Two-sided bounds for a Dirac particle in the Yukawa potential

In the continuum in three dimensions (ħ = c = 1, unit mass), the radial Dirac equations are G′ + κG/r = (1 + E − V)F and F′ − κF/r = (1 − E + V)G, with V = −0.95e^(−0.02r)/r. The less singular solution is taken at r = 0. Bound the lowest level above −1 for κ = −1 (1s1/2), κ = −2 (2p3/2) and κ = 1 (2p1/2). Errors are relative to the binding energy 1 − E.

Bounds are rounded outwards (lower ones down, upper ones up). Errors come from the printed numbers.

Eliminating F shows that Q = ∫[(G′ + κG/r)²/(1 + E − V) + (1 − E + V)G²] dr vanishes on an eigenfunction. Its denominator is positive for E > −1, as V ≤ 0. Completing the square with any guess y(r) for −F/G gives Q ≥ ∫(1 + y²)(L − E)G² dr, where L = V + (1 − y² + y′ − 2κy/r)/(1 + y²). So E ≥ inf L. Since Q falls as E rises, any G with Q < 0 at a trial energy under 1 puts a level below it (Talman's minimax). Averages are taken in G². From a simple start, and with coefficients from convex optimization, each step adds the term that does best and can be rounded and proved in interval arithmetic, with near ties going to the shorter formula. A few of the others, picked by rank, are compared with it, using unrounded and uncertified optima. The tables give L at a few radii, the lower bound's error, and the time to round and prove it. Errors are measured from the middle of a validated node count's interval.

Take κ = −1 (1s1/2). As V ≥ −0.95/r, E ≥ √(1 − 0.95²) ≥ 0.312 (2.9%).
1. With y = 0.724, L = V + (0.475824 + 1.448/r)/1.524176 ≥ 0.312, tightest at r = ∞.
2. Adding 1/(2 + r) removes 81% of the error. That gain would be 98% as large with e^(−0.5r) and 10% with r/(0.02 + r). With y = 0.7116 + 0.03/(2 + r), y′ + 2y/r = 1.4232/r + 0.03(4 + r)/(r(2 + r)²) and L ≥ 0.3275, tightest at r ≈ 0.31 and ∞.
3. Adding r e^(−0.5r) removes 92% of the error. That gain would be 99% as large with e^(−r) and 35% with r/(0.2 + r). With y = 0.709 + 0.0299/(2 + r) + 0.007r e^(−0.5r), y′ + 2y/r = 1.418/r + 0.0299(4 + r)/(r(2 + r)²) + 0.0035(6 − r)e^(−0.5r) and L ≥ 0.33079, tightest at r ≈ 0.041 and 0.62.
4. Adding r/(1 + r²) removes 47% of the error. That gain would be 86% as large with e^(−0.5r) and 11% with 1/(0.2 + r). With y = 0.709 + 0.0299/(2 + r) + 0.009r e^(−0.5r) − 0.00169r/(1 + r²), y′ + 2y/r = 1.418/r + 0.0299(4 + r)/(r(2 + r)²) + 0.0045(6 − r)e^(−0.5r) − 0.00169(3 + r²)/(1 + r²)² and L ≥ 0.33093, tightest at r ≈ 0.24 and 1.3.
A node count gives 0.33108890 < E < 0.33108892.
step | L(0.04) | L(0.25) | L(0.69) | L(1.5) | L(3) | error | time
1 | 0.332 | 0.331 | 0.331 | 0.331 | 0.331 | 2.9% | 20 ms
2 | 0.3476 | 0.3277 | 0.3292 | 0.3330 | 0.3369 | 0.54% | 0.1 s
3 | 0.33079 | 0.33083 | 0.33081 | 0.33131 | 0.33414 | 0.045% | 0.2 s
4 | 0.33105 | 0.33094 | 0.33103 | 0.33098 | 0.33316 | 0.024% | 0.3 s
G = r e^(−1.6r) has ⟨V⟩ = −38912/25921 ≈ −1.50118 and ⟨1.6²/(1.462 − V)⟩ ≈ 0.96302, whose sum is below −0.538, so E ≤ 0.462 (20%). G = r^0.31 e^(−0.946r) has ⟨V⟩ ≈ −2.880193455 and ⟨(0.69/r + 0.946)²/(1.331098 − V)⟩ ≈ 2.211285518, whose sum is below −0.668902, so E ≤ 0.331098 (0.0014%). The Schrödinger equation gives about 0.5675, rest mass included, which these bounds exclude even without the node count.

Take κ = −2 (2p3/2). As V ≥ −0.95/r, E ≥ √(1 − (0.95/2)²) ≥ 0.879 (19%).
1. With y = 0.253, L = V + (0.935991 + 1.012/r)/1.064009 ≥ 0.879, tightest at r = ∞.
2. Adding 1/(20 + r) removes 97% of the error. That gain would be 99% as large with e^(−0.05r). With y = 0.232 + 0.47/(20 + r), y′ + 4y/r = 0.928/r + 0.47(80 + 3r)/(r(20 + r)²) and L ≥ 0.89749, tightest at r ≈ 3.4.
3. Adding r e^(−0.05r) removes 99% of the error. That gain would be 99.7% as large with e^(−0.1r). With y = 0.2316 + 0.422/(20 + r) + 0.0008163r e^(−0.05r), y′ + 4y/r = 0.9264/r + 0.422(80 + 3r)/(r(20 + r)²) + 0.000040815(100 − r)e^(−0.05r) and L ≥ 0.8981091, tightest at r ≈ 2.1 and 6.1.
A node count gives 0.89811368 < E < 0.89811369.
step | L(1) | L(2.6) | L(4.4) | L(7.1) | L(10) | error | time
1 | 0.900 | 0.899 | 0.898 | 0.898 | 0.897 | 19% | 20 ms
2 | 0.90194 | 0.89769 | 0.89762 | 0.89849 | 0.89948 | 0.61% | 0.1 s
3 | 0.8981324 | 0.8981097 | 0.8981109 | 0.8981105 | 0.8981403 | 0.0045% | 0.2 s
G = r² e^(−0.53r) has ⟨V⟩ ≈ −0.2336135 and ⟨0.53²/(1.89865 − V)⟩ ≈ 0.1322572, whose sum is below −0.10135, so E ≤ 0.89865 (0.53%). G = r^1.76 e^(−0.473r) has ⟨V⟩ ≈ −0.2371861870 and ⟨(0.24/r + 0.473)²/(1.898114 − V)⟩ ≈ 0.1353000857, whose sum is below −0.101886, so E ≤ 0.898114 (0.00031%).

Take κ = 1 (2p1/2).
1. With y = −1.38 + 1.5r/(0.5 + r), y′ − 2y/r = 2.76/r − 3(1 + 4r)/(1 + 2r)² and L ≥ 0.757, tightest at r ≈ 1.4.
2. Adding r/√(4 + r²) removes 86% of the error. That gain would be 95% as large with e^(−0.5r). With y = −1.38 + 1.06r/(0.5 + r) + 0.497r/√(4 + r²), y′ − 2y/r = 2.76/r − 2.12(1 + 4r)/(1 + 2r)² − 0.994(2 + r²)/(4 + r²)^(3/2) and L ≥ 0.8186, tightest at r ≈ 0.66 and 2.8.
3. Adding r e^(−5r) removes 34% of the error. That gain would be 94% as large with r/(0.2 + r). With y = −1.38 + 1.03r/(0.5 + r) + 0.518r/√(4 + r²) − 0.31r e^(−5r), y′ − 2y/r = 2.76/r − 2.06(1 + 4r)/(1 + 2r)² − 1.036(2 + r²)/(4 + r²)^(3/2) + 0.31(1 + 5r)e^(−5r) and L ≥ 0.822, tightest at r ≈ 0.56 and 2.7.
A node count gives 0.82856 < E < 0.82857.
step | L(0.1) | L(0.82) | L(2.1) | L(4) | L(7) | error | time
1 | 1.238 | 0.794 | 0.775 | 0.837 | 0.889 | 42% | 0.1 s
2 | 0.9427 | 0.8204 | 0.8217 | 0.8257 | 0.8567 | 5.8% | 0.2 s
3 | 0.8245 | 0.8237 | 0.8246 | 0.8299 | 0.8614 | 3.8% | 0.4 s
G = r² e^(−0.79r) has ⟨V⟩ ≈ −0.35684 and ⟨(3/r − 0.79)²/(1.867 − V)⟩ ≈ 0.22289, whose sum is below −0.133, so E ≤ 0.867 (22%). G = r^0.56 e^(−0.386r) has ⟨V⟩ ≈ −0.636329 and ⟨(1.56/r − 0.386)²/(1.832 − V)⟩ ≈ 0.468318, whose sum is below −0.168, so E ≤ 0.832 (2.0%).

Without the node counts, the best bounds above put E(−2) − E(−1) between 0.56701 and 0.56719, and E(1) − E(−2) between −0.077 and −0.066, which fixes the sign of this spin–orbit splitting.